A few dressed operators in place of all of T1 and T2: 6 electrons in 5 orbitals of nitromethane with its C–H7 bond stretched to 1.25 Å

Nitromethane (CH₃NO₂, SMILES C[N+](=O)[O-], with its heavy atoms numbered from the left), with its C–H7 bond stretched from 1.09 to 1.25 Å. Bond lengths in Å: N–O3 1.21; C–H5 1.09. We keep 6 electrons in 5 localized RHF/6-31G orbitals, and freeze the other 26. Filled in the mean field: 1 = σ(C–H5), 2 = σ(C–H7), 3 = π(N–O3). Empty: 4 = σ*(C–H7), 5 = σ*(C–H5).

H = Σ h_pq E_pq + ½ Σ (pq|rs)(E_pq E_rs − δ_qr E_ps), where E_pq = a_p†a_q + b_p†b_q, and a and b annihilate up and down electrons. Our bounds are for this finite model, defined by these rounded integrals, with h_pq = h_qp, (pq|rs) = (qp|rs) = (rs|pq) and all others zero. Repulsion integrals under 5 were replaced by their mean field. All energies are in millihartree.
h11 = −2672, h22 = −2498, h33 = −2053, h44 = −1817, h55 = −1766, h12 = −122, h13 = 28, h14 = −37, h15 = −205, h23 = −16, h24 = −254, h25 = −41, h34 = 1, h45 = −20
(11|11) = 684, (11|22) = 400, (11|33) = 225, (11|44) = 400, (11|55) = 632, (22|22) = 633, (22|33) = 206, (22|44) = 599, (22|55) = 396, (33|33) = 605, (33|44) = 206, (33|55) = 219, (44|44) = 614, (44|55) = 396, (55|55) = 635
(12|12) = 19, (14|14) = 20, (15|15) = 156, (24|24) = 160, (25|25) = 19, (45|45) = 18
(11|12) = 18, (11|13) = 18, (11|14) = 8, (11|24) = 102, (11|25) = 26, (11|35) = −12, (11|45) = 7, (22|12) = 24, (22|14) = 26, (22|15) = 89, (22|23) = −9, (22|24) = 5, (22|25) = 8, (22|34) = 9, (22|45) = 6, (33|12) = −7, (33|13) = −8, (33|14) = −8, (33|15) = 21, (33|23) = 5, (33|24) = 31, (33|25) = −6, (33|34) = −15, (33|35) = 17, (33|45) = −8, (44|12) = 17, (44|14) = 20, (44|15) = 92, (44|23) = −9, (44|24) = −19, (44|25) = 5, (44|34) = 10, (55|12) = 11, (55|13) = 17, (55|15) = −22, (55|24) = 103, (55|25) = 20, (55|35) = −13
(12|14) = 18, (12|15) = 8, (12|24) = 6, (12|25) = 16, (12|45) = 15, (13|15) = −6, (14|25) = 15, (14|45) = 16, (15|24) = 42, (15|25) = −5, (15|35) = 9, (23|24) = 5, (24|34) = −5, (25|45) = 17

Can we bound the energy E of the lowest singlet to within 0.1 with a few well-chosen sums of cubic operators? The variational 2-RDM (two-electron reduced density matrix) lower bound, or bootstrap, is a semidefinite program. Its unknowns are the one- and two-body moments (expectation values), and it minimizes ⟨H⟩ under conditions that the true state meets. The moments that it finds, the minimizer, need not be those of any state. They can be taken real, and averaged over spin rotations. We start with the sum rules ⟨N⟩ = 6, ⟨E_pq N⟩ = 6⟨E_pq⟩ and ⟨S²⟩ = 0, and with ⟨O†O⟩ ≥ 0 for every O that removes two electrons (the P condition), adds two (Q) or moves one (G). The three-index conditions T1 and T2 are large, so we impose them only on a few chosen operators, such as eigenvectors of their matrices at the current minimizer. Each can give a separate inequality, or a row of a small matrix, which covers their combinations too. At each step we try further conditions, shortlist them by their results, and from that list keep the cheapest that meets the target, or else the cheapest that gains at least nine tenths as much as the best.

For orbital 1, say, α1 = a1†a1, β1 = b1†b1, α1′ = 1 − α1, n1 = E11, m1 = 2 − n1, S1 is its spin, and d1 projects on double occupation. A configuration lists the number of electrons in each orbital. The upper bound comes from a truncated configuration-interaction (CI) trial state, here CI in the configurations 22200, 20220, 02202, 11211, 00222, 12102, 11202, 11220, 02220, 20202, 21120 and 21210, at −9274.078. Its main configurations, with their weights rounded down, are 22200 97.6%, 20220 1.3%, 02202 0.78%, 11211 0.14%. We build several such states with the help of full CI, which is affordable here, and pick one with a small error. Full CI also guides the search, by showing how much is left to gain. Numbers are computed in floating point unless they are called proved. Proved bounds are rounded outwards. Unproved energies and gains can be off by 1 in their last digit, as we round them so that they add up. Working uses the printed numbers, an expectation value given without working uses the unrounded moments, and a 0 may be a small number rounded.

Step 1. P, Q and G give −9275.303, which leaves a gap of 1.225. We show a few of the moments, rounded, in units of 10⁻⁴. We mostly pick ones that differ a lot from the trial state's, or that a test below depends on.
moment | meaning | trial state | minimizer
d4 | σ*(C–H7) doubly occupied | 138 | 146
m1m2 | holes in σ(C–H5) times holes in σ(C–H7) | 22 | 51
m2n5 | holes in σ(C–H7) times electrons in σ*(C–H5) | 24 | 52
n4n5 | electrons in σ*(C–H7) times electrons in σ*(C–H5) | 20 | 51
E42² | a pair from σ(C–H7) to σ*(C–H7) | −2310 | −2369
E51² | a pair from σ(C–H5) to σ*(C–H5) | −1780 | −1852
E54² | a pair from σ*(C–H7) to σ*(C–H5) | 35 | 62
Against the trial state, the minimizer changes the terms of H that move no electrons by +1.17. Among the others, it saves most on moving a pair from σ(C–H5) to σ*(C–H5) (−1.12), then a pair from σ(C–H7) to σ*(C–H7) (−0.94).
With K = n4 + n5 electrons excited, ⟨K(K − 1)⟩/⟨K⟩ would be 1 for double excitations alone. It is 1.02 in the trial state and 1.18 in the minimizer, whose excitations come in larger bunches.

Erdahl's T1 condition is ⟨O†O + OO†⟩ ≥ 0 for any sum O of products of three annihilators. The three-body terms cancel. T2 is like T1, but for products of a creator followed by two annihilators.
We count one eigenvector for each spin multiplet, and mark the quartets with a star. T1's lowest eigenvalues are −13, −13, −13, −13, −2.3, −1.9, −1.7. T2's lowest eigenvalues are −24, −23, −23, −22, −15, −15, −14.

To find the numbered tests, we scan thousands of simple three-index inequalities at the minimizer, and pick a few that it breaks, favouring short ones with a large estimated gain.

(1) This tests the amplitude for moving two electrons from σ(C–H5) and σ*(C–H7) to σ(C–H7) and σ*(C–H5) with the T2 operators u = b4†a2a4, v = b4†a1a5 and w = b5†a1a4, writing (u,v) for ⟨u†v + vu†⟩.
(u,u) = ⟨α2α4β4′ + α2′α4′β4⟩ = ⟨α4 − α2′α4 + α2′β4 − α4β4⟩ = 149 − 148 + 145 − 146 = 0
(v,v) = ⟨α1β4′α5 + α1′β4α5′⟩ = ⟨α5 + α1′β4 − α1′α5 − β4α5⟩ = 94 + 14 − 93 − 14 = 1
(w,w) = ⟨α1α4β5′ + α1′α4′β5⟩ = ⟨α4 − α1′α4 + α1′β5 − α4β5⟩ = 149 − 12 + 90 − 14 = 213
(u,v) = ⟨a1†a5†a4a2⟩ = 0
(u,w) = ⟨−a2†b5†b4a1⟩ = 34
(v,w) = ⟨−a5†b5†b4a4⟩ = −31
For O = 5u − 3v − w, (O,O) = 25(0) + 9(1) + 213 − 30(0) − 10(34) + 6(−31) = −304, which is impossible. The trial state gives 15.1.

T2′ extends T2 by letting each of its two squares add its own single annihilators, on any of the same orbitals, to O. Three sets in braces give the orbitals for each of O's three factors. Eigenvectors halfway to the trial state are taken at the mean of its moments and the minimizer's. Hastings's perturbative operators are [T, a_p] for empty p and [T†, a_p] for filled p, where T = ½ Σ (pi|qj) E_pi E_qj/(ε_i + ε_j − ε_p − ε_q), over filled i, j and empty p, q, has the double excitations of first-order perturbation theory, and ε is the diagonal of the Fock matrix.
A condition's cost is its number of Lagrange multipliers: one for an equation or inequality, and r(r + 1)/2 for each spin block with r rows, which makes 1000 for P, Q and G. Its gain is the rise in the bound when we add it and solve again.
To search for good orbitals for a type of condition, we estimate the gains of many choices, solve with up to three of the most promising, and list the best. Other candidates may just take the orbitals of a numbered test. In all we solve with 14 conditions, and list 12.
condition | cost | gain
lowest T2 eigenvector | 1 | 0.611
(1) alone | 1 | 0.746
5 lowest T1 eigenvectors as separate inequalities | 5 | 0.743
5 lowest T2 eigenvectors as separate inequalities | 5 | 0.780
5 lowest T1 eigenvectors as one matrix | 15 | 0.847
5 lowest T1 eigenvectors halfway to the trial state as one matrix | 15 | 0.906
5 lowest T2 eigenvectors as one matrix | 15 | 0.858
5 lowest T2 eigenvectors halfway to the trial state as one matrix | 15 | 0.917
T1 on {1,2}{4,5}{4,5} | 39 | 0.903
9 lowest T1 eigenvectors as one matrix | 45 | 0.893
T2′ on the commutators [H, a_p] | 120 | 0.000
T2′ on the perturbative operators | 120 | 0.310
We keep the 5 lowest T2 eigenvectors halfway to the trial state as one matrix, and the gap falls to 0.308.

Step 2. The unit is now 10⁻⁵.
moment | meaning | trial state | minimizer
m1m2 | holes in σ(C–H5) times holes in σ(C–H7) | 218 | 346
m1n5 | holes in σ(C–H5) times electrons in σ*(C–H5) | 3391 | 3455
n4n5 | electrons in σ*(C–H7) times electrons in σ*(C–H5) | 200 | 327
E12E54 | electrons from σ(C–H7) to σ(C–H5) and from σ*(C–H7) to σ*(C–H5) | −118 | −196
E41E52 | electrons from σ(C–H5) to σ*(C–H7) and from σ(C–H7) to σ*(C–H5) | −1173 | −1936

T1's lowest eigenvalues are −50, −49, −42, −38, −25, −18, −4.3. T2's lowest eigenvalues are −82, −80, −73, −72, −63, −57, −50*. The lowest eigenvector of T2 begins 0.46 a1†b4a2 + 0.34 a4†a5b1 − 0.31 a4†b4a2 + 0.27 b1†b4b2 − 0.24 a4†b5a1. These terms carry 55% of its weight, and on their own give ⟨O†O + OO†⟩ = 66, so the small terms are what makes it negative.

(2) This tests the amplitude for moving two electrons from σ(C–H7) and σ*(C–H7) to σ(C–H5) and σ*(C–H5) with the T1 operators u = a1b1a5, v = a1a2b4 and w = a1b2a4.
(u,u) = ⟨α1β1α5 + α1′β1′α5′⟩ = ⟨α5 + α1′β1′ − α1′α5 − β1′α5⟩ = 918 + 810 − 882 − 846 = 0
(v,v) = ⟨α1α2β4 + α1′α2′β4′⟩ = ⟨β4 + α1′α2′ − α1′β4 − α2′β4⟩ = 1483 + 41 − 102 − 1400 = 22
(w,w) = ⟨α1β2α4 + α1′β2′α4′⟩ = ⟨α4 + α1′β2′ − α1′α4 − β2′α4⟩ = 1483 + 132 − 85 − 1400 = 130
(u,v) = ⟨−a5†b1†b4a2⟩ = 36
(u,w) = ⟨a5†b1†b2a4⟩ = −67
(v,w) = ⟨−a2†b4†b2a4⟩ = −36
For O = 4u − 2v + w, (O,O) = 16(0) + 4(22) + 130 − 16(36) + 8(−67) − 4(−36) = −750, which is impossible. The trial state gives 33.

We solve with 11 conditions, and list 10.
condition | cost | gain
lowest T1 eigenvector | 1 | 0.064
(2) alone | 1 | 0.052
5 lowest T1 eigenvectors as separate inequalities | 5 | 0.068
5 lowest T2 eigenvectors as separate inequalities | 5 | 0.062
5 lowest T1 eigenvectors as one matrix | 15 | 0.077
5 lowest T1 eigenvectors halfway to the trial state as one matrix | 15 | 0.080
5 lowest T2 eigenvectors as one matrix | 15 | 0.072
5 lowest T2 eigenvectors halfway to the trial state as one matrix | 15 | 0.075
5 lowest T2 eigenvectors in one matrix with those kept | 55 | 0.101
T1 on {1}{1,2,4}{1,2,5} | 61 | 0.103
We keep the 5 lowest T2 eigenvectors in one matrix with those kept, and the gap falls to 0.207.

Step 3.
moment | meaning | trial state | minimizer
n4 | electrons in σ*(C–H7) | 2903 | 2944
m1m2 | holes in σ(C–H5) times holes in σ(C–H7) | 218 | 249
m2n4 | holes in σ(C–H7) times electrons in σ*(C–H7) | 5599 | 5695
S2·S5 | spin correlation of σ(C–H7) and σ*(C–H5) | 34 | 43
E42² | a pair from σ(C–H7) to σ*(C–H7) | −23103 | −23281

T1's lowest eigenvalues are −25, −23, −20, −16, −6.9, −4.3, −1.6. T2's lowest eigenvalues are −38, −36, −34, −31, −27, −26*, −25. The lowest eigenvector of T2 begins 0.34 a2†a5b1 + 0.29 b2†b5b1 + 0.27 a4†b5a1 − 0.27 a1†a4b1 − 0.26 a1†a4b2. These terms carry 41% of its weight, and on their own give ⟨O†O + OO†⟩ = 3.

(3) This tests the amplitude for moving a pair from σ(C–H5) to σ(C–H7) with the T2 operators u = b1†a2b4, v = b1†b2a4 and w = b2†a1b4.
(u,u) = ⟨β1′α2β4 + β1α2′β4′⟩ = ⟨α2′ − β1′α2′ + β1′β4 − α2′β4⟩ = 1467 − 100 + 52 − 1406 = 13
(v,v) = ⟨β1′β2α4 + β1β2′α4′⟩ = ⟨β2′ − β1′β2′ + β1′α4 − β2′α4⟩ = 1467 − 25 + 79 − 1406 = 115
(w,w) = ⟨α1β2′β4 + α1′β2β4′⟩ = ⟨α1′ − α1′β2′ − α1′β4 + β2′β4⟩ = 908 − 100 − 79 + 1441 = 2170
(u,v) = ⟨−a2†b4†b2a4⟩ = −35
(u,w) = ⟨−a2†b2†b1a1⟩ = −151
(v,w) = 0
For O = 16u + 5v + w, (O,O) = 256(13) + 25(115) + 2170 + 160(−35) + 32(−151) + 10(0) = −2059, which is impossible. The trial state gives 897.

We solve with 12 conditions, and list 11.
condition | cost | gain
lowest T1 eigenvector | 1 | 0.045
lowest T2 eigenvector | 1 | 0.049
5 lowest T1 eigenvectors as separate inequalities | 5 | 0.061
5 lowest T2 eigenvectors as separate inequalities | 5 | 0.057
(3) with any coefficients | 6 | 0.018
5 lowest T1 eigenvectors as one matrix | 15 | 0.078
5 lowest T1 eigenvectors halfway to the trial state as one matrix | 15 | 0.079
5 lowest T2 eigenvectors as one matrix | 15 | 0.064
T1 on {4}{1,2,4}{1,2,5} | 72 | 0.072
5 lowest T2 eigenvectors in one matrix with those kept | 120 | 0.100
T2′ on the commutators [H, a_p] | 120 | 0.000
We keep the 5 lowest T2 eigenvectors in one matrix with those kept, and the gap falls to 0.107.

Step 4. The unit is now 10⁻⁶.
moment | meaning | trial state | minimizer
m1n5 | holes in σ(C–H5) times electrons in σ*(C–H5) | 33907 | 34457
S1·S2 | spin correlation of σ(C–H5) and σ(C–H7) | −1055 | −839
S4·S5 | spin correlation of σ*(C–H7) and σ*(C–H5) | −918 | −684
E42² | a pair from σ(C–H7) to σ*(C–H7) | −231032 | −233183
E41m1 | an electron from σ(C–H5) to σ*(C–H7), times holes in σ(C–H5) | 0 | 170
Against the trial state, the minimizer changes the terms of H that move no electrons by +0.272. Among the others, it saves most on moving a pair from σ(C–H7) to σ*(C–H7) (−0.344), then a pair from σ(C–H5) to σ*(C–H5) (−0.326).

T1's lowest eigenvalues are −139, −106, −78, −73, −46, −36, −14. T2's lowest eigenvalues are −194, −179, −168, −150, −140, −138*, −134. The lowest eigenvector of T2 begins 0.46 a5†b5a4 + 0.46 a5†b5a2 − 0.25 a5†a5b4 − 0.25 a5†a5b2 + 0.23 b4†b5b1. These terms carry 60% of its weight, and on their own give ⟨O†O + OO†⟩ = 1466.

(4) This tests the amplitude for moving a pair from σ(C–H5) to σ(C–H7) with the T1 operators u = a1b1a5, v = b1a4a5 and w = a2b2a5.
(u,u) = ⟨α1β1α5 + α1′β1′α5′⟩ = ⟨α5 + α1′β1′ − α1′α5 − β1′α5⟩ = 9074 + 8252 − 8780 − 8448 = 98
(v,v) = ⟨β1α4α5 + β1′α4′α5′⟩ = ⟨β1′ − β1′α4 − β1′α5 + α4α5⟩ = 9019 − 584 − 8448 + 163 = 150
(w,w) = ⟨α2β2α5 + α2′β2′α5′⟩ = ⟨α5 + α2′β2′ − α2′α5 − β2′α5⟩ = 9074 + 13859 − 395 − 594 = 21944
(u,v) = ⟨a4†a1β1′ − a4†a1α5⟩ = 85 − (−8) = 93
(u,w) = ⟨a2†b2†b1a1⟩ = 1587
(v,w) = ⟨−a4†b1†b2a2⟩ = 552
For O = 13u − 4v − w, (O,O) = 169(98) + 16(150) + 21944 − 104(93) − 26(1587) + 8(552) = −5612, which is impossible. The trial state gives 2382. Mixing in 5612/7994 ≈ 70% of the trial state would repair it, so alone it can close at most that much of the gap.

condition | cost | gain
lowest T1 eigenvector | 1 | 0.013
(4) alone | 1 | 0.004
5 lowest T1 eigenvectors as separate inequalities | 5 | 0.014
5 lowest T2 eigenvectors as separate inequalities | 5 | 0.012
10 lowest T2 eigenvectors as separate inequalities | 10 | 0.014
5 lowest T1 eigenvectors as one matrix | 15 | 0.022
5 lowest T2 eigenvectors as one matrix | 15 | 0.014
8 lowest T1 eigenvectors as one matrix | 36 | 0.026
5 lowest T2 eigenvectors in one matrix with those kept | 210 | 0.031
We keep the lowest T1 eigenvector, and the gap falls to 0.094.

These four additions cost 191, and meet the target. Leaving out each addition in turn would lose 0.000, 0.000, 0.113 and 0.013. So step 2's addition, the costliest that the target can spare, could now be dropped, which would save 55 and leave a gap of 0.094. For comparison, P, Q and G would leave 0.060 with all of T1 at a cost of 875, or 0.026 with all of T2′ at a cost of 10455.

For the conditions that we kept, the Lagrange multipliers write H as a constant plus terms with nonnegative expectation values (a sum-of-squares certificate, too long to print). Rounding them and the trial state, checking in exact arithmetic and rounding the result outwards proves −9274.172 ≤ E ≤ −9274.078.
Evaluating the certificate in the trial state shows where the remaining gap is, rounded so as to add up: 0.010 in P, 0.016 in Q, 0.031 in G, 0.031 in step 3's addition and 0.006 in step 4's addition. The other conditions have under 0.001 each. Full CI gives −9274.103, so 0.025 of the gap is the trial state's own error.